Lehmann's bounds on two ¹Σ⁺ levels of two electrons on three charges 3/2 (line with spacings R and 2R, R = 1 bohr)

Two electrons move in the continuum around fixed point charges: X(1), X(2) and X(3) lie on a line in that order, with spacings R and 2R, where R = 1. In atomic units Ĥ = h₁ + h₂ + 1/r₁₂, with h = −∇²/2 − (3/2)/r_X(1) − (3/2)/r_X(2) − (3/2)/r_X(3). Energies omit the Coulomb energy among the centres, (9/4)/1 + (9/4)/2 + (9/4)/3 = 4.125. The point group is C∞v, of whose rotations about the z axis only multiples of 45° are used to sort the states. In the sector ¹Σ⁺ (totally symmetric), the levels are E₀ ≤ E₁ ≤ …, with each multiplet counted once. Enclose the lowest few together.

Energy bounds are rounded outwards (lower ones and ρ down, upper ones up), and certified gaps are rounded up. The height above E₀ and its percentage come from the printed bounds.

The states of h below −0.485 are counted by the eigenvalues above 1 of its Birman–Schwinger kernel. Expanding that in 1518 Sturmians, with a bound on the rest, shows that eigenvalue number 31 is at most 0.986, so there are only 30: 10×σ + 6×π + 3×δ + φ. Gaussian orbitals |i⟩ approximate those, and 5×σ + 3×π + δ more allow for correlation. Bounds on their residuals prove h ≥ Σ eᵢ|i⟩⟨i| − 0.485(1 − P), where P projects on all 43. These are the main ones used below, with their radius about the centre of charge, their mean inverse distance from each kind of centre (which shows where they sit) and their e:

orbital | √⟨r²⟩ | ⟨1/r_X(1)⟩ | ⟨1/r_X(2)⟩ | ⟨1/r_X(3)⟩ | e
1σ | 1.15 | 1.37 | 1.57 | 0.44 | −3.446
2σ | 1.72 | 0.61 | 0.64 | 1.30 | −2.435
3σ | 1.85 | 0.97 | 0.97 | 0.75 | −1.845
4σ | 2.6 | 0.52 | 0.55 | 0.41 | −1.289
5σ | 3.5 | 0.34 | 0.36 | 0.45 | −1.020
6σ | 4.1 | 0.39 | 0.41 | 0.32 | −0.839

Without repulsion a configuration has its bare energy, the sum of its e. A state with an electron outside P is only known to lie above −3.446 − 0.485 = −3.931, a ceiling on every bound from these orbitals. Bazley's projection restores part of the repulsion: by Cauchy–Schwarz, 1/r₁₂ is at least the operator that is (Q r₁₂ Q)⁻¹ on a set Q of configurations and 0 elsewhere, so that replacement lowers every level.

Alone in Q, a configuration is lifted by 1/⟨r₁₂⟩, which is less than its true ⟨1/r₁₂⟩, while the others stay at their bare energies. The lowest few are:

sector | configuration | bare | ⟨r₁₂⟩ | bare + 1/⟨r₁₂⟩ | ⟨1/r₁₂⟩
¹Σ⁺ | (1σ)² | −3.446 − 3.446 = −6.892 | 1.188 | −6.05 | 1.12
¹Σ⁺ | 1σ 2σ | −3.446 − 2.435 = −5.881 | 2.055 | −5.39 | 0.658
¹Σ⁺ | 1σ 3σ | −3.446 − 1.845 = −5.291 | 1.731 | −4.71 | 0.912
¹Σ⁺ | (2σ)² | −2.435 − 2.435 = −4.870 | 1.795 | −4.31 | 0.817
¹Σ⁺ | 1σ 4σ | −3.446 − 1.289 = −4.735 | 2.537 | −4.34 | 0.532
¹Σ⁺ | 1σ 5σ | −3.446 − 1.020 = −4.466 | 3.607 | −4.19 | 0.356
¹Σ⁺ | 1σ 6σ | −3.446 − 0.839 = −4.285 | 3.847 | −4.03 | 0.374

That projection supplies a ρ ≤ Eₙ. Take the lowest n Ritz functions ψ of K correlated Gaussians, with upper bounds λ and residuals r = (Ĥ − λ)ψ. If their matrix of (Ĥ − x)(Ĥ − ρ) has k negative eigenvalues, then at least k levels lie between x and ρ, so Eₙ₋ₖ > x. That is Lehmann's bound. Even with half its kinetic energy, h is certified to stay above −5. So with T the electrons' kinetic energy and any s > 0, Ĥ + c ≥ (T + s)/2 for c = 10 + s/2. Dividing the product by Ĥ + c gives a weighted bound, in which (ρ + c)μ takes the place of ‖r‖² when x is near λ, for a certified μ ≥ 2⟨r|(T + s)⁻¹|r⟩. For comparison, "one by one" estimates the gap from applying that to single functions from the top down, each taking as its ρ the better of the result for the level above and Bazley's bound on it.

¹Σ⁺ has 15·16/2 (σ⊗σ) + 9·10/2 (π⊗π) + 4·5/2 (δ⊗δ) + 1·2/2 (φ⊗φ) = 176 configurations. With Q made from the lowest orbitals:

orbitals | size of Q | E₀ ≥ | E₁ ≥ | E₂ ≥
1 | 1 | −6.051 | −5.881 | −5.291
2 | 3 | −6.043 | −5.371 | −5.291
3 | 6 | −6.024 | −5.363 | −4.735
5 | 7 | −6.019 | −5.363 | −4.735
8 | 13 | −6.003 | −5.357 | −4.601
12 | 25 | −5.998 | −5.349 | −4.584
18 | 47 | −5.993 | −5.347 | −4.578
30 | 83 | −5.989 | −5.344 | −4.572
36 | 121 | −5.972 | −5.336 | −4.553
43 | 176 | −5.937 | −5.322 | −4.513

Take n = 2, ρ = −4.513, s = 2 and c = 11. In brackets is each Ritz value's gap to its weighted lower bound, with both rounded outwards:

K | λ₀ | λ₁ | seconds
8 | −5.808 (0.725) | −5.224 (0.979) | 0.2
16 | −5.868 (0.182) | −5.270 (0.436) | 0.3
32 | −5.882 (0.049) | −5.292 (0.103) | 0.6
64 | −5.8858 (0.0064) | −5.297 (0.018) | 1.7
128 | −5.88635 (0.00069) | −5.2985 (0.0020) | 6.7
256 | −5.886404 (0.000068) | −5.29867 (0.00020) | 24

At K = 256, the certified gaps compare with the estimates from the matrix's diagonal alone:

level | ‖r‖²/(ρ − λ) | unweighted gap | μ(ρ + c)/(ρ − λ) | weighted gap | one by one
E₀ | 0.0934/1.373404 ≈ 0.068 | 0.069 | 1.41×10⁻⁵·6.487/1.373404 ≈ 6.7×10⁻⁵ | 0.000068 | 0.00014
E₁ | 0.125/0.78567 ≈ 0.16 | 0.16 | 2.31×10⁻⁵·6.487/0.78567 ≈ 0.00019 | 0.00020 | 0.00019

level | leading configurations (uncertified) | best enclosure | height above E₀
E₀ | (1σ)² 92% | [−5.886472, −5.886404] | —
E₁ | 1σ 2σ 87%, 1σ 3σ 5% | [−5.29887, −5.29867] | [0.587534, 0.587802] (±0.023%)